Positive operators on three qubits: is (A + B)² ≥ A²?

X, Y, Z are Pauli matrices, and a string is a product of them. Show that A and B are nonnegative, and decide whether (A + B)² ≥ A², as it would be for numbers.
  (a) A = 6 + 2Z₁ + 4Z₂X₃; B = 7 + 2X₂ + Z₃ + 4Y₁Y₃
  (b) A = 5 − 2Z₁ + 3Z₂X₃; B = 3 − X₂ + Z₃ + Y₁Y₃
  (c) A = 6 − 2Z₁ + 4Z₂X₃; B = 6 + 4X₂ − Z₃ + Y₁Y₃
  (d) A = 7 + 4Z₁ + 3Z₂X₃; B = 7 − 4X₂ + 2Z₃ + 2Y₁Y₃

Bounds are rounded outwards (lower ones down, upper ones up).

(a) A sum Σ aP of mutually anticommuting strings squares to Σ a², so it is at least −√(Σ a²). Splitting the terms into such groups,
  2Z₁ + 4Z₂X₃ ≥ −6 (term by term)
and A ≥ 0. Likewise
  Z₃ + 4Y₁Y₃ ≥ −√(1 + 16) = −√17
  2X₂ ≥ −2
and B ≥ 5 − √17 ≥ 0.87. If A and B commuted, that would settle it. But AB − BA = −16iX₁Y₃ + 16iY₂X₃ − 8iZ₂Y₃ + 32iY₁Z₂Z₃.

Anticommuting pairs drop out of the symmetric product: AB + BA = 84 + 8Z₁X₂ + 4Z₁Z₃ + 28Z₁ + 56Z₂X₃ + 24X₂ + 12Z₃ + 48Y₁Y₃, and B² = 70 + 4X₂Z₃ + 16Y₁X₂Y₃ + 28X₂ + 14Z₃ + 56Y₁Y₃. The question is whether M = (A + B)² − A² = AB + BA + B² = 154 + 2H is nonnegative, where H = 4Z₁X₂ + 2Z₁Z₃ + 14Z₁ + 28Z₂X₃ + 26X₂ + 13Z₃ + 52Y₁Y₃ + 2X₂Z₃ + 8Y₁X₂Y₃.

Take the state (unnormalized, with Z = 1 on ↑):
  4|↑↑↑⟩ − 4|↑↓↑⟩ − 2|↓↑↑⟩ + 7|↓↑↓⟩ − 2|↓↓↑⟩ − 7|↓↓↓⟩ on sites 1, 2 and 3, with ⟨Z₁⟩ = −37/69, ⟨X₂⟩ = −61/69, ⟨Z₃⟩ = −29/69, ⟨Y₁Y₃⟩ = −56/69, ⟨Z₁X₂⟩ = 29/69, ⟨Z₁Z₃⟩ = 61/69, ⟨X₂Z₃⟩ = 37/69, ⟨Z₂X₃⟩ = −28/69, ⟨Y₁X₂Y₃⟩ = 56/69
This gives ⟨H⟩ = 4·(29/69) + 2·(61/69) + 14·(−37/69) + 28·(−28/69) + 26·(−61/69) + 13·(−29/69) + 52·(−56/69) + 2·(37/69) + 8·(56/69) = −5417/69 ≤ −78.5072. Then ⟨M⟩ = 154 + 2·(−5417/69) = −208/69 ≤ −3.0144, so the inequality is false. M's least eigenvalue (uncertified) is about −3.038.

(b) Grouping the terms,
  −2Z₁ + 3Z₂X₃ ≥ −5 (term by term)
and A ≥ 0. Likewise
  Z₃ + Y₁Y₃ ≥ −√(1 + 1) = −√2
  −X₂ ≥ −1
and B ≥ 2 − √2 ≥ 0.58. But AB − BA = 4iX₁Y₃ − 6iY₂X₃ − 6iZ₂Y₃ + 6iY₁Z₂Z₃.

Now AB + BA = 30 + 4Z₁X₂ − 4Z₁Z₃ − 12Z₁ + 18Z₂X₃ − 10X₂ + 10Z₃ + 10Y₁Y₃, and B² = 12 − 2X₂Z₃ − 2Y₁X₂Y₃ − 6X₂ + 6Z₃ + 6Y₁Y₃. The question is whether M = AB + BA + B² = 42 + 2H is nonnegative, where H = 2Z₁X₂ − 2Z₁Z₃ − 6Z₁ + 9Z₂X₃ − 8X₂ + 8Z₃ + 8Y₁Y₃ − X₂Z₃ − Y₁X₂Y₃.

Take the state:
  2|↑↑↑⟩ − 7|↑↑↓⟩ − 2|↑↓↑⟩ − 7|↑↓↓⟩ + 2|↓↑↑⟩ + 2|↓↓↑⟩ on sites 1, 2 and 3, with ⟨Z₁⟩ = ⟨X₂⟩ = 49/57, ⟨Z₃⟩ = −41/57, ⟨Y₁Y₃⟩ = ⟨Z₂X₃⟩ = ⟨Y₁X₂Y₃⟩ = −28/57, ⟨Z₁X₂⟩ = 41/57, ⟨Z₁Z₃⟩ = ⟨X₂Z₃⟩ = −49/57
This gives ⟨H⟩ = 2·(41/57) − 2·(−49/57) − 6·(49/57) + 9·(−28/57) − 8·(49/57) + 8·(−41/57) + 8·(−28/57) + 49/57 + 28/57 = −411/19 ≤ −21.6315. Then ⟨M⟩ = 42 + 2·(−411/19) = −24/19 ≤ −1.2631, so the inequality is false. M's least eigenvalue is about −1.345.

(c) Grouping the terms,
  −2Z₁ + 4Z₂X₃ ≥ −6 (term by term)
and A ≥ 0. Likewise
  −Z₃ + Y₁Y₃ ≥ −√(1 + 1) = −√2
  4X₂ ≥ −4
and B ≥ 2 − √2 ≥ 0.58. But AB − BA = 4iX₁Y₃ + 32iY₂X₃ + 8iZ₂Y₃ + 8iY₁Z₂Z₃.

Now AB + BA = 72 − 16Z₁X₂ + 4Z₁Z₃ − 24Z₁ + 48Z₂X₃ + 48X₂ − 12Z₃ + 12Y₁Y₃, and B² = 54 − 8X₂Z₃ + 8Y₁X₂Y₃ + 48X₂ − 12Z₃ + 12Y₁Y₃. The question is whether M = AB + BA + B² = 126 + 4H is nonnegative, where H = −4Z₁X₂ + Z₁Z₃ − 6Z₁ + 12Z₂X₃ + 24X₂ − 6Z₃ + 6Y₁Y₃ − 2X₂Z₃ + 2Y₁X₂Y₃.

Take the state:
  4|↑↑↑⟩ − |↑↑↓⟩ − 4|↑↓↑⟩ − |↑↓↓⟩ + |↓↑↓⟩ − |↓↓↓⟩ on sites 1, 2 and 3, with ⟨Z₁⟩ = ⟨Z₁Z₃⟩ = 8/9, ⟨X₂⟩ = ⟨X₂Z₃⟩ = −8/9, ⟨Z₃⟩ = 7/9, ⟨Y₁Y₃⟩ = ⟨Z₂X₃⟩ = −4/9, ⟨Z₁X₂⟩ = −7/9, ⟨Y₁X₂Y₃⟩ = 4/9
This gives ⟨H⟩ = −4·(−7/9) + 8/9 − 6·(8/9) + 12·(−4/9) + 24·(−8/9) − 6·(7/9) + 6·(−4/9) − 2·(−8/9) + 2·(4/9) = −98/3 ≤ −32.6666. Then ⟨M⟩ = 126 + 4·(−98/3) = −14/3 ≤ −4.6666, so the inequality is false. M's least eigenvalue is about −4.924.

(d) Grouping the terms,
  4Z₁ + 3Z₂X₃ ≥ −7 (term by term)
and A ≥ 0. Likewise
  2Z₃ + 2Y₁Y₃ ≥ −√(4 + 4) = −2√2
  −4X₂ ≥ −4
and B ≥ 3 − 2√2 ≥ 0.17. But AB − BA = −16iX₁Y₃ − 24iY₂X₃ − 12iZ₂Y₃ + 12iY₁Z₂Z₃.

Now AB + BA = 98 − 32Z₁X₂ + 16Z₁Z₃ + 56Z₁ + 42Z₂X₃ − 56X₂ + 28Z₃ + 28Y₁Y₃, and B² = 73 − 16X₂Z₃ − 16Y₁X₂Y₃ − 56X₂ + 28Z₃ + 28Y₁Y₃. The question is whether M = AB + BA + B² = 171 + 2H is nonnegative, where H = −16Z₁X₂ + 8Z₁Z₃ + 28Z₁ + 21Z₂X₃ − 56X₂ + 28Z₃ + 28Y₁Y₃ − 8X₂Z₃ − 8Y₁X₂Y₃.

Take the state:
  2|↑↑↑⟩ + 2|↑↓↑⟩ − |↓↑↑⟩ + 7|↓↑↓⟩ + |↓↓↑⟩ + 7|↓↓↓⟩ on sites 1, 2 and 3, with ⟨Z₁⟩ = ⟨X₂Z₃⟩ = −23/27, ⟨X₂⟩ = ⟨Z₁Z₃⟩ = 26/27, ⟨Z₃⟩ = ⟨Z₁X₂⟩ = −22/27, ⟨Y₁Y₃⟩ = ⟨Y₁X₂Y₃⟩ = −14/27, ⟨Z₂X₃⟩ = −7/27
This gives ⟨H⟩ = −16·(−22/27) + 8·(26/27) + 28·(−23/27) + 21·(−7/27) − 56·(26/27) + 28·(−22/27) + 28·(−14/27) − 8·(−23/27) − 8·(−14/27) = −2399/27 ≤ −88.8518. Then ⟨M⟩ = 171 + 2·(−2399/27) = −181/27 ≤ −6.7037, so the inequality is false. M's least eigenvalue is about −6.815.